Masses 1, 2, 2 and 5 with charges 3, 1, 1 and 1 in a 3D trap, at coupling 0.2

In the 3D continuum (ħ = 1), with no exchange symmetry imposed,
H = p₁²/2 + p₂²/4 + p₃²/4 + p₄²/10 + 3r₁²/2 + r₂²/2 + r₃²/2 + r₄²/2 + 0.6/r₁₂ + 0.6/r₁₃ + 0.6/r₁₄ + 0.2/r₂₃ + 0.2/r₂₄ + 0.2/r₃₄.
Bound the lowest energy E.

Final and intermediate bounds are rounded outwards (lower ones down, upper ones up), with their coefficients rounded in the safe direction. Gaps come from the printed bounds.

1. No repulsion. Dropping the positive repulsion leaves independent oscillators, so E ≥ (3/2)(√3 + √2/2 + √2/2 + √5/5) ≥ 5.390.

2. Tangents. By convexity in r², g/r ≥ 3g/(2d) − gr²/(2d³):
d = 1.5: 0.6/r₁₂ ≥ 0.6 − 0.178r₁₂²/2
d = 1.5: 0.6/r₁₃ ≥ 0.6 − 0.178r₁₃²/2
d = 1.4: 0.6/r₁₄ ≥ 0.6428 − 0.219r₁₄²/2
d = 1.6: 0.2/r₂₃ ≥ 0.1875 − 0.049r₂₃²/2
d = 1.5: 0.2/r₂₄ ≥ 0.2 − 0.060r₂₄²/2
d = 1.5: 0.2/r₃₄ ≥ 0.2 − 0.060r₃₄²/2
The potential is then at least 2.4303 + Σ Kᵢⱼrᵢ·rⱼ/2, with K = [2.425, 0.178, 0.178, 0.219; 0.178, 0.713, 0.049, 0.06; 0.178, 0.049, 0.713, 0.06; 0.219, 0.06, 0.06, 0.661].

3. A sum of squares. For symmetric B and the mass matrix M, Σ ‖(∇ⱼ + (Br)ⱼ)ψ‖²/(2mⱼ) ≥ 0 says that the kinetic energy plus r·BM⁻¹Br/2 is at least (3/2)Σ Bᵢᵢ/mᵢ. B = [1.54, 0.08, 0.08, 0.11; 0.08, 1.16, 0.04, 0.05; 0.08, 0.04, 1.16, 0.05; 0.11, 0.05, 0.05, 1.75] leaves
K − BM⁻¹B = [0.04458, 0.0057, 0.0057, 0.0071; 0.0057, 0.0325, −0.0043, 0.0037; 0.0057, −0.0043, 0.0325, 0.0037; 0.0071, 0.0037, 0.0037, 0.0339],
which is diagonally dominant, hence nonnegative. Dropping it, E ≥ 2.4303 + (3/2)(1.54 + 1.16/2 + 1.16/2 + 1.75/5) ≥ 7.005.

4. A Gaussian trial state. In exp(−r·Cr/20), ⟨pᵢ²⟩ = 0.15Cᵢᵢ, and each Cartesian component has the covariance 5C⁻¹. A component of rᵢⱼ has the variance σ² = 5(C⁻¹ᵢᵢ + C⁻¹ⱼⱼ − 2C⁻¹ᵢⱼ), and ⟨1/rᵢⱼ⟩ = √(2/π)/σ. Take C = [15, 1, 1, 1; 1, 11, 0, 1; 1, 0, 11, 1; 1, 1, 1, 17], whose leading minors are 15, 164, 1793, 30074, with C⁻¹ = [2035, −176, −176, −99; −176, 2764, 30, −154; −176, 30, 2764, −154; −99, −154, −154, 1793]/30074.
Kinetic energy: 0.075(15 + 11/2 + 11/2 + 17/5) = 2.205
Trap: (15/2)(3·2035 + 2764 + 2764 + 1793)/30074 ≤ 3.3483
Repulsion: √(12029.6/π)·(0.6/√5151 + 0.6/√5151 + 0.6/√4026 + 0.2/√5468 + 0.2/√4865 + 0.2/√4865) ≤ 2.1421
So E ≤ 2.205 + 3.3483 + 2.1421 ≤ 7.696.

Result: 7.005 ≤ E ≤ 7.696. The gap is 30.0% of the trial energy's rise above step 1, 2.306.

Second case. With no exchange symmetry imposed,
H = p₁²/2 + p₂²/4 + p₃²/4 + p₄²/10 + 3r₁²/2 + r₂²/2 + r₃²/2 + r₄²/2 + 1.5/r₁₂ + 1.5/r₁₃ + 1.5/r₁₄ + 0.5/r₂₃ + 0.5/r₂₄ + 0.5/r₃₄.

1. No repulsion. As in the last case.

2. Tangents. By convexity in r², g/r ≥ 3g/(2d) − gr²/(2d³):
d = 1.7: 1.5/r₁₂ ≥ 1.3235 − 0.306r₁₂²/2
d = 1.7: 1.5/r₁₃ ≥ 1.3235 − 0.306r₁₃²/2
d = 1.6: 1.5/r₁₄ ≥ 1.4062 − 0.367r₁₄²/2
d = 2: 0.5/r₂₃ ≥ 0.375 − 0.063r₂₃²/2
d = 2: 0.5/r₂₄ ≥ 0.375 − 0.063r₂₄²/2
d = 1.7: 0.5/r₃₄ ≥ 0.4411 − 0.102r₃₄²/2
The potential is then at least 5.2443 + Σ Kᵢⱼrᵢ·rⱼ/2, with K = [2.021, 0.306, 0.306, 0.367; 0.306, 0.568, 0.063, 0.063; 0.306, 0.063, 0.529, 0.102; 0.367, 0.063, 0.102, 0.468].

3. A sum of squares. B = [1.4, 0.16, 0.16, 0.21; 0.16, 1.02, 0.04, 0.04; 0.16, 0.04, 0.98, 0.09; 0.21, 0.04, 0.09, 1.42] leaves
K − BM⁻¹B = [0.02658, −0.00448, −0.00338, 0.00296; −0.00448, 0.02108, −0.00332, −0.00416; −0.00338, −0.00332, 0.02078, −0.00206; 0.00296, −0.00416, −0.00206, 0.01577],
which is diagonally dominant, hence nonnegative. Dropping it, E ≥ 5.2443 + (3/2)(1.4 + 1.02/2 + 0.98/2 + 1.42/5) ≥ 9.270.

4. A Gaussian trial state. Take C = [14, 2, 2, 2; 2, 9, 1, 1; 2, 1, 9, 1; 2, 1, 1, 12], whose leading minors are 14, 122, 1056, 12256, with C⁻¹ = [944, −176, −176, −128; −176, 1422, −110, −80; −176, −110, 1422, −80; −128, −80, −80, 1056]/12256.
Kinetic energy: 0.075(14 + 9/2 + 9/2 + 12/5) = 1.905
Trap: (15/2)(3·944 + 1422 + 1422 + 1056)/12256 ≤ 4.1197
Repulsion: √(4902.4/π)·(1.5/√2718 + 1.5/√2718 + 1.5/√2256 + 0.5/√3064 + 0.5/√2638 + 0.5/√2638) ≤ 4.6467
So E ≤ 1.905 + 4.1197 + 4.6467 ≤ 10.672.

Result: 9.270 ≤ E ≤ 10.672. The gap is 26.5% of the trial energy's rise above step 1, 5.282.

Third case. With no exchange symmetry imposed,
H = p₁²/2 + p₂²/4 + p₃²/4 + p₄²/10 + 3r₁²/2 + r₂²/2 + r₃²/2 + r₄²/2 + 3/r₁₂ + 3/r₁₃ + 3/r₁₄ + 1/r₂₃ + 1/r₂₄ + 1/r₃₄.

1. No repulsion. Dropping the positive repulsion leaves independent oscillators, so E ≥ (3/2)(√3 + √2/2 + √2/2 + √5/5) ≥ 5.39.

2. Tangents. By convexity in r², g/r ≥ 3g/(2d) − gr²/(2d³):
d = 2: 3/r₁₂ ≥ 2.25 − 0.375r₁₂²/2
d = 2: 3/r₁₃ ≥ 2.25 − 0.375r₁₃²/2
d = 1.9: 3/r₁₄ ≥ 2.368 − 0.438r₁₄²/2
d = 2: 1/r₂₃ ≥ 0.75 − 0.125r₂₃²/2
d = 2: 1/r₂₄ ≥ 0.75 − 0.125r₂₄²/2
d = 2: 1/r₃₄ ≥ 0.75 − 0.125r₃₄²/2
The potential is then at least 9.118 + Σ Kᵢⱼrᵢ·rⱼ/2, with K = [1.812, 0.375, 0.375, 0.438; 0.375, 0.375, 0.125, 0.125; 0.375, 0.125, 0.375, 0.125; 0.438, 0.125, 0.125, 0.312].

3. A sum of squares. B = [1.32, 0.21, 0.21, 0.27; 0.21, 0.79, 0.1, 0.1; 0.21, 0.1, 0.79, 0.1; 0.27, 0.1, 0.1, 1.04] leaves
K − BM⁻¹B = [0.01092, −0.00105, −0.00105, 0.00444; −0.00105, 0.01185, −0.0001, 0.003; −0.00105, −0.0001, 0.01185, 0.003; 0.00444, 0.003, 0.003, 0.01278],
which is diagonally dominant, hence nonnegative. Dropping it, E ≥ 9.118 + (3/2)(1.32 + 0.79/2 + 0.79/2 + 1.04/5) ≥ 12.59.

4. A Gaussian trial state. Take C = [13, 3, 3, 3; 3, 7, 1, 1; 3, 1, 7, 1; 3, 1, 1, 8], whose leading minors are 13, 82, 516, 3756, with C⁻¹ = [372, −126, −126, −108; −126, 598, −28, −24; −126, −28, 598, −24; −108, −24, −24, 516]/3756.
Kinetic energy: 0.075(13 + 7/2 + 7/2 + 8/5) = 1.62
Trap: (15/2)(3·372 + 598 + 598 + 516)/3756 ≤ 5.647
Repulsion: √(1502.4/π)·(3/√1222 + 3/√1222 + 3/√1104 + 1/√1252 + 1/√1162 + 1/√1162) ≤ 7.630
So E ≤ 1.62 + 5.647 + 7.630 ≤ 14.90.

Result: 12.59 ≤ E ≤ 14.90. The gap is 24.3% of the trial energy's rise above step 1, 9.51.